Second-order bounds on the number of promoted electrons in cyanogen

Cyanogen, NCCN, is linear, in the order N–C–C–N along z. It has N–C = 1.16 Å and C–C = 1.39 Å. Ĥ is the Coulomb Hamiltonian of 12 electrons (14 more are frozen) in 10 orbitals: 4σu² 5σg² 1πu⁴ 1πg⁴ of Hartree–Fock (RHF) in cc-pVDZ, and the span of their 4 most occupied MP2 natural virtuals. Its rounded integrals define a finite-basis problem, not the continuum one. Energies are in Eh, with totals counted from E(RHF) = −184.603 Eh. The Fock levels are 4σu −0.638 (94% on N), 5σg −0.621 (92% on N), 1πu −0.595 (61% on C), 1πg −0.494 (64% on N), 2πu 0.151 (61% on N) and 2πg 0.422 (62% on C). Percentages are uncertified weights of orbitals on sets of like atoms and, below, of vectors in excitations i → a of the RHF determinant (only the largest are listed).

ψ is the lowest of 1860 ¹Ag states (in D₂h), and A is the number of promoted electrons, the total occupation of the orbitals that RHF leaves empty. Operators are projected on these states. Enclose ⟨A⟩ in ψ with a width quadratic in the error of the trial states φ: configuration interaction truncated by excitation rank. A sharp floor under the second level may be used. Bounds are rounded outwards. Widths are taken from the printed bounds; other table entries, intermediate steps and diagnostics use unrounded values.

As exceptions, shares of the width and ratios quoted in the text come from the printed numbers. The bound s on the sine of φ's angle to ψ is rounded up.

The one-electron matrix of A has the rounded eigenvalues 0 (×6), 1 (×4). Filling the unrounded ones from either end with 6 pairs gives A₋ = 0 ≤ A ≤ A₊ = 8. The second ¹Ag level (76% 1πu → 2πu), rounded down, is β = 0.233. A verified Cholesky factorization of Ĥ − β plus a rank-one term proves that only ψ lies below it (this step needs the whole matrix, and is not timed below). Let E and a be the means in φ, r = (Ĥ − E)φ, σ = ‖r‖ and f = (A − a)φ. By Temple and Eckart, the sine of φ's angle to ψ is at most s = σ/√(σ² + (β − E)²).

For x ⊥ φ, subtracting [Ĥ, |x⟩⟨φ| − |φ⟩⟨x|] from A leaves ⟨A⟩ unchanged since ψ is an eigenstate (the hypervirial theorem). In φ, the mean becomes a′ = a − 2⟨r, x⟩ and the spread ρ = ‖f − Kx‖, where K is Ĥ − E projected off φ. Splitting ψ along and across φ then puts ⟨A⟩ between a′ ∓ 2sρ + s²(A∓ − a′ ∓ 2σ‖x‖), and solving Kx ≈ f removes the term linear in s.

CISDTQ5 has E = −0.1705 and σ = 0.04297, so s = 0.04297/√(0.04297² + 0.4035²) ≈ 0.106. It has a = 0.2625, ‖f‖ = 0.7137 and ⟨r, f⟩ = 0. On f, K has mean 1.2928 and root mean square 1.3550, so the best multiple is x = (1.2928/1.3550²) f = 0.704 f, with ρ = 0.7137×√(1 − (1.2928/1.3550)²) ≈ 0.214. With x minimizing ρ among m vectors f, Kf, …:
m | ms | ρ | ‖x‖ | a′ | 2sρ | lower | upper
0 | – | 0.714 | 0 | 0.2625 | 0.151 | 0.10 | 0.51
1 | 8 | 0.214 | 0.503 | 0.2625 | 0.0453 | 0.21 | 0.40
2 | 18 | 0.126 | 0.566 | 0.2663 | 0.0267 | 0.23 | 0.39
4 | 29 | 0.0406 | 0.637 | 0.2657 | 0.00861 | 0.25 | 0.37
8 | 44 | 0.00664 | 0.658 | 0.2658 | 0.00141 | 0.260 | 0.355
16 | 67 | 0.000108 | 0.660 | 0.2658 | 2.30×10⁻⁵ | 0.262 | 0.354

At m = 8 the bounds are 0.2658 − 0.00141 − 0.0112×(0.266 + 0.057) and 0.2658 + 0.00141 + 0.0112×(7.734 + 0.057). The two terms in ρ are then 3.0% of the width, against 74% at m = 0. The last x is 35% 1πg² → 2πu², 23% 1πu 1πg → 2πu 2πg and 10% RHF, and its largest contributions to a′ − a are 0.0014 (1πu³ 1πg³ → 2πu³ 2πg³), 0.00078 (1πu² 1πg⁴ → 2πu⁴ 2πg²) and 0.00042 (1πu⁴ 1πg² → 2πu⁴ 2πg²).

Diagonalization gives 0.2668, from which these errors are counted. Each row uses the first m within 15% of its best width, and the last column divides its width by 0.267, the distance from RHF's 0 to the uncertified true 0.267 (A₋ or A₊ marks a bound no better than that):
φ | dimension | σ | s | error of a | of the last a′ | width at m = 0 | m used | lower | upper | relative width
RHF | 1 | 0.482 | 0.901 | −0.27 | −0.27 | 6.5 | 0 | A₋ | 6.5 | 24
CISD | 57 | 0.185 | 0.431 | −0.068 | −0.030 | 2.2 | 2 | A₋ | 1.8 | 6.7
CISDT | 245 | 0.178 | 0.416 | −0.063 | −0.028 | 2.1 | 2 | A₋ | 1.7 | 6.4
CISDTQ | 747 | 0.0473 | 0.117 | −0.0053 | −0.0013 | 0.45 | 8 | 0.25 | 0.38 | 0.49
CISDTQ5 | 1327 | 0.0430 | 0.106 | −0.0044 | −0.0011 | 0.41 | 8 | 0.260 | 0.355 | 0.36
CISDTQ56 | 1731 | 0.00687 | 0.0170 | −0.00013 | −2.2×10⁻⁵ | 0.052 | 8 | 0.2665 | 0.2693 | 0.010

For RHF the commutator gains less than 15%. From CISD to CISDTQ56, s falls 25-fold, the plain width 42-fold and the corrected one 640-fold. Every other configuration has A ≥ 1, so the RHF determinant has a weight of at least 0.7307 in ψ. The largest changes of occupation from RHF are 4σu −0.008, 1πu −0.102, 1πg −0.150, 2πu +0.174 and 2πg +0.092 (uncertified).

Changing N–C from 1.16 Å, with new orbitals, CISDTQ56 gives:
N–C | RHF | range | s | m | ρ | a′ | lower | upper
1.00 Å | 0 | [0, 8] | 0.0067 | 8 | 0.0012 | 0.16810 | 0.16807 | 0.16846
1.30 Å | 0 | [0, 8] | 0.038 | 16 | 0.00042 | 0.400 | 0.399 | 0.411
1.40 Å | 0 | [0, 8] | 0.069 | 16 | 0.0012 | 0.544 | 0.540 | 0.580

So ⟨A⟩ rises at each step from 1.00 Å to 1.40 Å.